Young-diagram inequalities for an SU(3) strip with four sites, one triangle and three squares per cell

For each n ∈ ℤ, the sites aₙ, bₙ, cₙ and dₙ have three states (colours), P swaps two sites, and

H = Σₙ [P(aₙ, bₙ) + P(bₙ, cₙ) + P(aₙ, cₙ) + P(bₙ, aₙ₊₁) + P(cₙ, bₙ₊₁) + P(cₙ, dₙ) + P(dₙ, aₙ₊₁)].

Bound the ground-state energy per cell, e, in exact rationals.

Bounds and percentage ranges are rounded outwards (lower ends down, upper ends up), but values after ≈ are rounded to the nearest. The gap and percentages come from the printed bounds.

Averaged over n, let x = ⟨P(aₙ, bₙ) + P(bₙ, cₙ)⟩/2, y = ⟨P(aₙ, cₙ)⟩, z = ⟨P(bₙ, aₙ₊₁) + P(cₙ, bₙ₊₁)⟩/2 and u = ⟨P(cₙ, dₙ) + P(dₙ, aₙ₊₁)⟩/2, so that e = 2x + y + 2z + 2u. A block here is two groups of sites, with one coupling inside each and one between them. The sum P(A) of all swaps in a group equals Σ(column − row) over the boxes of its Young diagram, which has at most three rows and is written by row lengths. The swaps across are P(A; B) = P(A ∪ B) − P(A) − P(B), and α⊗β → γ gives the diagrams of A, B and A ∪ B. A block's lowest level, averaged over its images under the lattice's symmetries, is a linear inequality on the means, and a linear program combines these.

Single bonds give x ≥ −1, y ≥ −1, z ≥ −1 and u ≥ −1, so e ≥ −2 − 1 − 2 − 2 = −7. Such blocks of three gain nothing in x, y, z and u alone.

Blocks of four sites:
- P(b₁, b₂; c₁, a₂) is least for [11]⊗[2] → [211], at −2 + 1 − 1 = −2, tied with [2]⊗[11] → [211] and [2]⊗[2] → [22], so x + z ≥ −1 (the last optimum had −2).
- P(b₁, d₁; c₁, a₂) is least for [11]⊗[2] → [211], at −2 + 1 − 1 = −2, tied with [2]⊗[11] → [211] and [2]⊗[2] → [22], so x + z + 2u ≥ −2 (was −4).
Then e = (x + z) + (x + z + 2u) + y ≥ −1 − 2 − 1 = −4. An optimal point is x = −1/2, y = −1, z = −1/2, u = −1/2.

Blocks of five sites:
- P(a₁, b₁, d₁, b₂; c₁) is least for [22]⊗[1] → [221], at −2 − 0 = −2, tied with [31]⊗[1] → [311], so x + y + z + u ≥ −2 (was −5/2).
Then e = (x + y + z + u) + (1/2)(x + z) + (1/2)(x + z + 2u) ≥ −2 − 1/2 − 1 = −7/2 = −3.5. An optimal point is x = 0, y = −1/2, z = −1, u = −1/2. Such blocks of six gain nothing in x, y, z and u alone.

All two-group blocks of up to six among seven consecutive sites (ordered a₁, b₁, c₁, d₁, a₂, …), with 15 unknowns, stay at −7/2.

From above, take products of antisymmetrized blocks. A swap is −1 inside one, and between blocks its mean is the chance of equal colours. Periods of 1, 2 and 3 cells were searched.
- Single sites, repeated every cell: give colour 1 to a₁, colour 2 to b₁, d₁ and colour 3 to c₁. Then x = 0, y = 0, z = 0 and u = 0, so e ≤ 0.
- Pairs, repeated every cell: antisymmetrize a₁c₁ in colours {1, 2}; give colour 3 to b₁, d₁. Then x = 0, y = −1, z = 0 and u = 0, so e ≤ −1.
- Up to three sites, repeated every cell: antisymmetrize a₁b₁c₁ in a singlet; give colour 1 to d₁. Then x = −1, y = −1, z = 1/3 and u = 1/3, so e ≤ −5/3 ≈ −1.6667.

Numerically, weighted clusters of 9 sites certify e ≥ −3.140 (0.7 s for the best cluster tried), and a matrix-product state of bond dimension 32 certifies e ≤ −2.876 (3 s). The gap between the rational bounds −7/2 and −5/3 is 1.83, about 35% of the best upper bound's depth below the infinite-temperature energy of 7/3. By the numerical bounds, the rational lower bound's own error is 19 to 35% of that gap.

The matrix-product state has x = −0.662, y = −0.512, z = −0.175 and u = −0.345 (uncertified). Its excess over −7/2, which includes its own error, is the sum of each inequality's slack times its multiplier:

inequality | slack | multiplier | product
x + y + z + u ≥ −2 | 0.306 | 1 | 0.306
x + z ≥ −1 | 0.163 | 1/2 | 0.082
x + z + 2u ≥ −2 | 0.473 | 1/2 | 0.237

These products, from the rounded means, add up to 0.625.

With coupling J on the u bonds, e = 2x + y + 2z + 2Ju. The inequalities above give:

J | optimal x, y, z, u | e ≥
0 to 1/2 | 0, −1, −1, 0 | −3
1/2 to 3/2 | 0, −1/2, −1, −1/2 | −5/2 − J
3/2 to 4 | 0, −1, 0, −1 | −1 − 2J